The magnetization curve of a spin-½ Heisenberg strip with four sites, three squares and one pendant spin per cell

Each cell n ∈ ℤ has spins aₙ, bₙ, cₙ and dₙ of length ½ (ħ = 1), and

H = H₀ − h Sᶻ_total, with H₀ = Σₙ [aₙ·bₙ + aₙ·cₙ + dₙ·aₙ₊₁ + cₙ·dₙ + cₙ·cₙ₊₁ + dₙ·dₙ₊₁].

Bound M, the ground state's Sᶻ per cell, for h ≥ 0.

Bounds on energies, M and h are rounded outwards (lower ones down, upper ones up). Widths come from the printed bounds.

Let e(h) be the ground-state energy per cell. At h = 2.7, the translates of

K = a₂·b₂ + a₂·c₂ + d₁·a₂ + 0.5 c₁·d₁ + 0.5 c₂·d₂ + c₁·c₂ + d₁·d₂ − 2.7 aᶻ₂ − 2.7 bᶻ₂ − cᶻ₁ − 1.7 cᶻ₂ − 1.75 dᶻ₁ − 0.95 dᶻ₂

add up to H. The lowest sectors of K begin at −3.185 for total Sᶻ = 0 (20 states), −4.296 for 1 (15), −4.452 for 2 (6) and −3.9 for 3 (1). So e(2.7) ≥ −4.452.

Below, L ≤ e comes in the same way from clusters of up to ten spins, with the best added operator that cancels between translates. These are separate certificates, which are not printed, and L(2.7) = −4.312 improves on the bound from K. A matrix-product state with ⟨H₀⟩ ≤ ε and magnetization m (both rounded safely) gives e ≤ U = ε − hm, rounded up. Reversing all spins shows that M ≥ 0 for h > 0. A ground state at h is a trial state at h′, so (h′ − h)M ≤ U(h) − L(h′), and the best h′ on each side gives the last column. A cluster certificate proves M = 2 for h > 3.733.

h | ε | m | U | L | proved M
0 | −2.184 | 0 | −2.184 | −2.301 | within ±0.32
0.3 | −2.1542 | 0.1468 | −2.1982 | −2.302 | 0 to 0.53
0.6 | −2.0495 | 0.3803 | −2.2776 | −2.376 | 0 to 0.67
0.9 | −1.9234 | 0.5514 | −2.4196 | −2.513 | 0.19 to 0.82
1.2 | −1.7798 | 0.6877 | −2.605 | −2.676 | 0.38 to 0.98
1.5 | −1.5547 | 0.854 | −2.8357 | −2.911 | 0.53 to 1.17
1.8 | −1.2641 | 1.0302 | −3.1184 | −3.188 | 0.73 to 1.33
2.1 | −0.9542 | 1.1894 | −3.4519 | −3.535 | 0.90 to 1.44
2.4 | −0.6465 | 1.3264 | −3.8298 | −3.921 | 1.06 to 1.55
2.7 | −0.3307 | 1.4503 | −4.2465 | −4.312 | 1.18 to 1.67
3 | 0.0051 | 1.5682 | −4.6995 | −4.754 | 1.29 to 1.75
3.3 | 0.3801 | 1.6872 | −5.1876 | −5.25 | 1.45 to 1.86
3.6 | 0.8876 | 1.8339 | −5.7144 | −5.746 | 1.60 to 1.96
3.9 | 1.5 | 2 | −6.3 | −6.3 | 2

The trial magnetization rises at every step of this grid until it saturates.

At h = 1.8, the rows 1.2 and 2.7 give (−2.676 + 3.1184)/0.6 ≤ M ≤ (−3.1184 + 4.312)/0.9. That interval depends on the cluster (a run of sites in the order a₁, b₁, c₁, d₁, a₂, …) as follows. The row c₁…d₂ beats the −4.452 of K on the same cluster, because K has only simple weights and no other added operator.

best of up to three clusters of each length, by the sum of both L | L(1.2) | L(2.7) | M(1.8) | width, as a part of saturation | time
c₁…d₂ | −2.972 | −4.451 | 0.24 to 1.49 | 63% | 0.08 s
c₁…a₃ | −2.895 | −4.417 | 0.37 to 1.45 | 54% | 0.1 s
a₁…d₂ | −2.89 | −4.417 | 0.38 to 1.45 | 54% | 0.3 s
c₁…c₃ | −2.762 | −4.34 | 0.59 to 1.36 | 39% | 1 s
first table (up to 10 spins) | −2.676 | −4.312 | 0.73 to 1.33 | 30% | 7 s

The rounded table can't prove an exactly flat plateau, but it limits how wide one can be. A state of magnetization M has ⟨H₀⟩ ≥ L + hM for every row of the first table. To be a ground state it must lie at or below every trial energy, which is possible only between the fields listed here for chosen values of M.

M | ⟨H₀⟩ ≥ | lowest h | highest h
0 | −2.301 | 0 | (−2.0495 + 2.301)/0.3803 ≤ 0.67
1 | −1.388 | (−1.388 + 1.7798)/(1 − 0.6877) ≥ 1.25 | (−0.6465 + 1.388)/(1.3264 − 1) ≤ 2.28